A strict-correlation bound on the ground state of two electrons hopping on 5 sites of a triangular lattice

A finite lattice model has two spin-polarized electrons, at most one per site. Along two unit vectors at 60°, the sites are A (2,0), B (1,1), C (0,2), D (1,2), E (0,3):

    A
   B
  C D
   E

The softened Coulomb pair energy 300/√(r² + 9) is rounded to w = 95, 87, 83, 75 at squared distances r² = 1, 3, 4, 7. With n_i counting the particles on site i, the Hamiltonian is Ĥ = T + W, where W is the total repulsion and T hops with amplitude −t = −10 along the bonds AB, BC, BD, CD, CE, DE. E₀ is its lowest eigenvalue.

Bounds are rounded outwards (lower ones down, upper ones up). Gaps come from the printed numbers.

The pair energies are
   B  C  D  E
A 95 83 87 75
B    95 95 87
C       95 95
D          95

Upper bounds. Without hopping, the best configuration (list of occupied sites) is AE, with repulsion 75, so E₀ ≤ 75. A trial vector from diagonalizing 10 states gives E₀ ≤ 52.255, with ⟨n⟩ = A 0.73, B 0.29, C 0.29, D 0.24, E 0.45. Gaps are relative to the 22.745 that hopping gains.

Lower bounds. For any potential u, Ĥ = (T + Σ u_i n_i) + (W − Σ u_i n_i). The first part describes free fermions, and is at least the sum of its lowest filled levels, which are rounded down here. The second is classical, and is at least its minimum over the 10 configurations.
1. Take u = 0. The filled levels sum to −26.412 − 7.238 = −33.650. The classical minimum is 75, at AE. So E₀ ≥ 41.350 (gap 48%).
2. Take the mean field of the trial occupations, Σ_{j≠i} w_ij ⟨n_j⟩, rounded and shifted: u = (0, 53, 48, 55, 24). The filled levels sum to −2.024 + 14.870 = 12.846. The classical minimum is 95 − 108 = −13, at BD. So E₀ ≥ −0.154 (gap 230%).
3. Maximize over u, which is Kohn–Sham theory with the strictly correlated functional, and round: u = (1, 13, 8, 8, 0). The filled levels sum to −19.499 − 3.816 = −23.315. The classical minimum is 83 − 9 = 74, at AC (tied with AE, BC, BD and BE). So E₀ ≥ 50.685 (gap 6.9%).

Before u is rounded, mixtures of the free ground states and of the classical minima share one density, A 0.70, B 0.30, C 0.28, D 0.28, E 0.45 (uncertified; rounding makes them total 2.01). The determinant of the filled levels is itself a trial state, with energy at most 52.6. The gap of 1.570 has two sources: the trial vector lies 0.261 above step 3's sum of levels and 1.309 above its classical minimum. Eight of the vector's likeliest configurations are
configuration | repulsion W | Σu | W − Σu above its minimum | probability
AE | 75 | 1 | 0 | 0.297
AC | 83 | 9 | 0 | 0.212
AD | 87 | 9 | 4 | 0.174
BE | 87 | 13 | 0 | 0.130
BC | 95 | 21 | 0 | 0.062
BD | 95 | 21 | 0 | 0.058
AB | 95 | 14 | 7 | 0.042
DE | 95 | 8 | 13 | 0.012

Changing the hopping, with u optimized anew and each gap relative to that hopping's gain:
t | E₀ ≥, with u = 0 | E₀ ≥, best u | E₀ ≤ | gap
2 | 68.2 | 73.496 | 73.697 | 15%
5 | 58.1 | 66.26 | 67.30 | 14%
10 | 41.3 | 50.685 | 52.255 | 6.9%
20 | 7.7 | 17.74 | 19.51 | 3.2%
50 | −93.3 | −82.76 | −80.91 | 1.2%
200 | −598.0 | −587.26 | −585.40 | 0.28%